Zero-point energy of ¹³⁹La³²S from local energies

The ²Σ⁺ state of ¹³⁹La³²S, not rotating and with electron spin ignored, is modelled in cm⁻¹ on the whole line by

H = −0.934 d²/dx² + V, V = 53500y² + 1000y⁴, y = 1 − e⁻ˣ < 1.

Here x = 1.2(r − 2.412) for a bond length r in Å, and the reduced mass 25.99 u gives the kinetic coefficient K = 0.934. V was fitted to B3LYP/def2-TZVPP energies from 2.17 to 2.76 Å (rms error 3 cm⁻¹ about its unrounded minimum) and made to keep a single well outside that range; the rounded numbers define H.

Enclose the lowest eigenvalue E₀, and test the spectroscopic formulas for ¹³⁹La³²S against it. All claims are about this model, not about experiment.

Bounds, including any figure marked "at least", are rounded outwards (lower ones down, upper ones up). Slacks and percentages come from the printed numbers.

Expanding, V = 53500(x² − x³ + 0.602x⁴ + …). Perturbation theory then gives levels Y₀₀ + ωₑ(v + ½) − ωₑxₑ(v + ½)², with ωₑ = 2√(0.934·53500) = 447.0749378, ωₑxₑ = 0.9078131 and Dunham's constant Y₀₀ = 0.0065467.

A Morse curve D(y − η)² has levels (2v + 1)√(KD)(1 − η) − K(v + ½)². With D = 53504 and η = 0, V minus that curve is about −4y² + 1000y⁴, which is at least −0.005 (lowest at y = −0.045). So

E₀ ≥ √(0.934·53504) − 0.934/4 − 0.005 ≥ 223.3073.

For A = d/dx + W(y), H = K A†A + U with U = V − KW² + K(1 − y)dW/dy, so E₀ ≥ min U. A linear W repeats the Morse comparison. A term wy² in W keeps U bounded below for |w| < √(1000/0.934) = 32.7. Take

W = −0.5 + 239.343y,
U ≈ 223.31286 − 4.257y² + 1000y⁴.

U has minima 223.30833 at y = −0.046 and 223.30833 at y = 0.046, so E₀ ≥ 223.3083. That removes 10% of the Morse bound's slack. It is still 0.0087 under the best upper bound below, 223.3170424. In an uncertified grid solution the discarded K⟨A†A⟩ accounts for under 10⁻⁵ cm⁻¹, and the rest is the mean of U above the bound.

From above, take φ = exp(−238.9x − 239.4e⁻ˣ). Integrating by parts, 478.8⟨yⁿ⁺¹⟩ = (1 − n)⟨yⁿ⟩ + n⟨yⁿ⁻¹⟩, so ⟨y⟩ = 0.002089, ⟨y²⟩ = 0.0020885547201, ⟨y³⟩ = 4.362×10⁻⁶ and ⟨y⁴⟩ = 1.306796×10⁻⁵. The kinetic energy is 0.934·238.9/2, and

E₀ ≤ ⟨H⟩ ≈ 111.56630000 + 111.73767753 + 0.01306796, at most 223.3170455.

The local energy Hφ/φ ≈ 223.366 − 29.74y² + 1000y⁴ has variance σ² = 0.0030401. Also V ≥ 53500y², which puts E₁ above 668.5. Temple's inequality, E₀ ≥ ⟨H⟩ − σ²/(E₁ − ⟨H⟩), then lowers ⟨H⟩ by 0.0030401/(668.5 − 223.3170455) ≈ 0.00000683, to E₀ ≥ 223.3170386.

Now multiply φ by a polynomial F(y). Any positive ψ gives Barta's bound E₀ ≥ min Hψ/ψ, which is the factorization with W = −ψ′/ψ; a linear program chooses F for it. Temple's bound uses the F of lowest energy (Ritz's). Each slack is the distance below 223.3170424, relative to the anharmonic shift |E₀ − ωₑ/2| = 0.220.

degree ≤ | Barta | slack | Temple | slack | Ritz (upper) | time
0 | 223.14 | 80% | 223.3170386 | 0.0017% | 223.3170455 | 100 ms
2 | 223.3078 | 4.2% | 223.3170414 | 0.00045% | 223.3170427 | 400 ms
4 | 223.3084 | 3.9% | 223.3170423 | 4.5×10⁻⁵% | 223.3170424 | 500 ms
6 | 223.316987 | 0.025% | 223.3170423 | 4.5×10⁻⁵% | 223.3170424 | 700 ms
8 | 223.3170410 | 0.00064% | 223.3170423 | 4.5×10⁻⁵% | 223.3170424 | 1.3 s

Barta's certificate for degree ≤ 4 is F = 1 + 3×10⁻⁵ y + 0.029y² + 0.024y³ + 0.003y⁴. Its local energy dips to 223.30856 at y = −0.045 and 223.30846 at y = 0.042, while φ has an rms width of 0.046 in y. Sturm's theorem shows that neither F nor (H − 223.3084)(Fφ)/φ has a root with y ≤ 1.

Barta's bound passes Temple's for φ alone at degree 8. For ¹³⁹La³²S the best enclosure is 223.3170423 ≤ E₀ ≤ 223.3170424 cm⁻¹. Hence ωₑ/2 = 223.537 is too high by at least 0.21, ωₑ/2 − ωₑxₑ/4 = 223.31052 is too low by at least 0.0065 and ωₑ/2 − ωₑxₑ/4 + Y₀₀ = 223.3170623 is too high by at least 1.9×10⁻⁵.

Gaps and ratios use the printed bounds unless stated. Intermediate decimals and uncertified values are each rounded from full precision, but the tested formulas use the printed constants. The final lower bound is the table's at degree 4, and the worked certificates are lower rungs.